Sums of squares for the gap of a qutrit chain with a matrix-product ground state

On an infinite chain with the states |0⟩, |1⟩, |2⟩, Ω has amplitudes ⋯A(s₁)A(s₂)⋯, where
A(0) = [[0,1], [3,−2]]
A(1) = [[2,0], [3,2]]
A(2) = [[0,3], [0,−2]]
In H = Σhᵢ, each h projects 2 adjacent sites on the kernel of their density matrix in Ω. Bound the bulk gap Δ.

All bounds are rounded outwards (lower ones down, upper ones up). The percentage width comes from the printed bounds, as does the percentage after “at least”, which is rounded down.

The entries of A(s₁)A(s₂) give the 2-site states that occur in Ω:
(1,1): 3|00⟩ + 3|01⟩ + 4|11⟩ + 9|20⟩ + 9|21⟩
(1,2): −2|00⟩ + 2|01⟩ − 2|02⟩ + 2|10⟩ + 6|12⟩ − 6|20⟩ + 6|21⟩ − 6|22⟩
(2,1): −6|00⟩ + 6|10⟩ + 12|11⟩ − 6|20⟩ − 6|21⟩
(2,2): 7|00⟩ − 4|01⟩ + 13|02⟩ − |10⟩ + 4|11⟩ + 5|12⟩ + 4|20⟩ − 4|21⟩ + 4|22⟩
They span 4 of 9 dimensions. Products of length 2 span all 2×2 matrices and 3 sites have exactly 4 zero-energy states. So on any longer stretch those differ only by their end indices, and Ω is the infinite chain's only one. The range of h is the orthogonal complement, spanned by these vectors:
|20⟩ − |21⟩ − 2|22⟩
2|00⟩ + |01⟩ + |10⟩ − |12⟩ − |20⟩
|00⟩ − 4|01⟩ − 3|02⟩ + 2|10⟩ + 2|12⟩ + |20⟩ + |22⟩
2|00⟩ − 3|01⟩ − |02⟩ − 5|10⟩ + 3|11⟩ − 2|12⟩ − 2|20⟩ + |21⟩ − 2|22⟩
3|00⟩ + 5|01⟩ − 5|02⟩ − 7|10⟩ + 3|11⟩ + 5|12⟩ − 4|21⟩ + |22⟩

The transfer map E(X) = ΣA(s)XA(s)ᵀ is [[4,0,0,10], [6,4,3,−8], [6,3,4,−8], [18,0,0,12]] on X₁₁,X₁₂,X₂₁,X₂₂. From (x + 6)(x − 1)(x − 7)(x − 22) = 0 its top eigenvalue is λ = 22, with left eigenvector L = diag(1, 1) and right R = [[25,−14], [−14,45]]. The next in modulus is 7, so the correlation length is 0.873.

One site has density matrix [[618,17,399], [17,337,−180], [399,−180,585]]/1540. A single mode Σₓe^(ikx)(Oₓ − ⟨O⟩)Ω is orthogonal to Ω, so Δ is at most its energy f/S, where f and S are the Fourier sums over all x of ⟨O₀†HOₓ⟩ and of the connected Cₓ = ⟨O₀†Oₓ⟩. Cₓ and S come from unrounded values:
O | ⟨O⟩ | C₀, C₁, C₂ | f | k | S | Δ ≤
|0⟩⟨0| | 309/770 | 0.240, −0.0178, 0.0462 | 0.2251 + 0.01122 cos k | π | 0.3754 | 0.570
|0⟩⟨1| | 17/1540 | 0.219, 0.0179, 0.00579 | 0.2731 + 0.04162 cos k | 0 | 0.2667 | 1.19
|0⟩⟨2| | 57/220 | 0.313, 0.0575, 0.0109 | 0.4353 + 0.06478 cos k | 0 | 0.4587 | 1.10
|1⟩⟨0| | 17/1540 | 0.401, 0.0179, 0.00579 | 0.4070 + 0.002508 cos k | 0 | 0.4491 | 0.912
|1⟩⟨1| | 0.219 | 0.171, 0.0518, 0.0151 | 0.1215 + 0.002070 cos k | 0 | 0.3196 | 0.387
|1⟩⟨2| | −9/77 | 0.366, −69/29645, 0.000635 | 0.408 − 0.00291 cos k | π | 0.373 | 1.11
|2⟩⟨0| | 57/220 | 0.334, 0.0575, 0.0109 | 0.386 − 0.00205 cos k | 0 | 0.480 | 0.800
|2⟩⟨1| | −9/77 | 0.205, −69/29645, 0.000635 | 0.1994 − 0.01409 cos k | 0 | 0.2015 | 0.920
|2⟩⟨2| | 117/308 | 0.236, −0.0752, 0.0205 | 0.218 − 0.0259 cos k | π | 0.442 | 0.552
Optimizing a plane wave of one tensor B that replaces the A's on 1, 2, 3, 4, 5 sites (8, 24, 72, 216, 648 parameters, 1 s) gives Δ ≤ 0.128, 0.1133, 0.1125, 0.1123, 0.1122 at k = 0.

Lower bounds. Let εₘ be the least nonzero level of m consecutive terms with open ends. Terms more than 1 apart commute, so their products are ≥ 0, and ‖h‖ ≤ 1. Squaring the block and adding its translates, as Knabe did, then gives Δ ≥ (mεₘ − 1)/(m − 1), which no length below makes positive. More flexibly, a semidefinite program makes Σᵢⱼhᵢhⱼ/(m − |i − j|) − γΣhᵢ/m + Y⊗1 − 1⊗Y ≥ 0 on the block, where Y acts on the excited states of m − 1 terms, within each class of strings that they connect. Over all translates Y cancels and only distant products are missing, so H² ≥ γH and Δ ≥ γ.
m | largest matrix | εₘ ≥ | unknowns in Y | γ | seconds
2 | 27 | 0.0981 | 15 | fails (≈ −0.20) | <0.01
3 | 81 | 0.1062 | 276 | 0.1045 | 0.08
4 | 243 | 0.1058 | 3003 | 0.1107 | 8

What mattered at m = 3. Each version of that inequality is limited by a worst block state (uncertified), whose products at distance 0, 1, … add up to about the best γ, in units of its energy. With Y = 0 it has 7, 53, 40% of its energy on successive terms, whereas Y forces equal shares.
version | products by distance | γ
Y = 0 | 1.000, −1.337, 0.058 | none
no products beyond distance 1 | 1.000, −1.126 | none
full | 1.000, −0.993, 0.098 | 0.1045

So 0.1107 ≤ Δ ≤ 0.1122, a width of 1.3% of the upper bound. The level ε₄ ≤ 0.1059, with 17, 31, 32, 20% of its energy on successive terms, lies at least 4.3% below Δ: the ends put it inside the bulk gap. A ring of 9 sites has gap 0.112 (uncertified).